Torsional levels of oxadisulfane

Let φ be the H–O–S–H dihedral angle of oxadisulfane (SMILES OS). In cm⁻¹, on 2π-periodic functions,

H = −F d²/dφ² + V, F = 31.4, V = 949 + 265 cos φ + 948 cos 2φ + 64 cos 3φ.

V was fitted to CCSD(T)/def2-TZVPP energies along a relaxed scan (rms error 2 cm⁻¹), and F to the inverse reduced moment of inertia; the rounded numbers define H. Let E₀ < E₁ < … be the levels whose states are even in φ. Bound the ground level E₀ and the spacings above it, and find what they prove about the shape of oxadisulfane. All claims are about this model, not about experiment.

Bounds, including derived ones, the tabulated min U and any figure marked "at least", are rounded outwards (lower ones down, upper ones up). Percentages come from the printed numbers.

Between 0° and 180°, V peaks at 0° (2226.0) and 180° (1568.0). The well at 91° has V = 0.30 and V″ = 3760.9, so its harmonic quantum is √(2·31.4·3760.9) = 485.99 and its harmonic ground level 243.30.

For any S(φ), Barta's inequality with exp S gives E₀ ≥ min U, where U = V − 31.4(S″ + S′²). A cosine series S makes U a polynomial in cos φ, whose minimum is checked by Sturm's theorem.

S = −0.195 cos φ − 1.8 cos 2φ gives U ≈ 744.9 + 236.8 cos φ + 722.5 cos 2φ + 86.0 cos 3φ + 203.5 cos 4φ, with the minima 219.7 at 78° and 219.7 at 108°.

S = −0.3838 cos φ − 2.3214 cos 2φ − 0.0536 cos 3φ − 0.11625 cos 4φ gives a U with the minima 232.59 at 67°, 232.57 at 92° and 232.56 at 116°.

S = −0.4314 cos φ − 2.5689 cos 2φ − 0.07781 cos 3φ − 0.21357 cos 4φ − 0.00522 cos 5φ − 0.01734 cos 6φ gives a U with the minima 234.254 at 59°, 234.246 at 81°, 234.247 at 101° and 234.247 at 124°.

cosines in S | best min U found | distance to the upper bound 234.738881, relative to the zero-point energy 234 | time
1 | 0.2 | 100% | 80 ms
2 | 219.6 | 6.5% | 90 ms
3 | 219.8 | 6.4% | 100 ms
4 | 232.5 | 0.96% | 200 ms
6 | 234.24 | 0.21% | 300 ms
8 | 234.58 | 0.068% | 400 ms
12 | 234.713 | 0.011% | 900 ms

Excited levels need another argument. Keep cos mφ for m ≤ M. Within the omitted waves H ≥ 31.4m², and only the first 3 of them couple back, so a finite matrix bounds every level from below. That floor passes E₁ only from m ≈ √(684.0/31.4) = 4.7. The upper ends are Ritz values, and the results after this table use M = 16.

M | E₀ | E₁ | time
4 | [218, 246] | [417, 830] | 5 ms
8 | [234.734, 234.752] | [683.5, 684.9] | 8 ms
12 | [234.738880, 234.738882] | [684.01617, 684.01643] | 10 ms
16 | [234.738880, 234.738881] | [684.016221, 684.016222] | 10 ms

In this table Barta's bound with 4 cosines is passed at M = 8. The lowest harmonic level, 243.30, is too high by at least 8.5.

With E₁ in [684.016221, 684.016222], the spacing E₁ − E₀ is 449.27 to 449.28. The same truncation works in the other sector, where the bounds are subtracted before rounding. Among sin mφ, the lowest level is 0.0022888 to 0.0022889 above E₀. E₀ is about 1333.3 below the lowest peak, at 180°.

Gaps and ratios use the printed bounds unless stated. Intermediate decimals and uncertified values are each rounded from full precision, but the harmonic levels use the printed ones.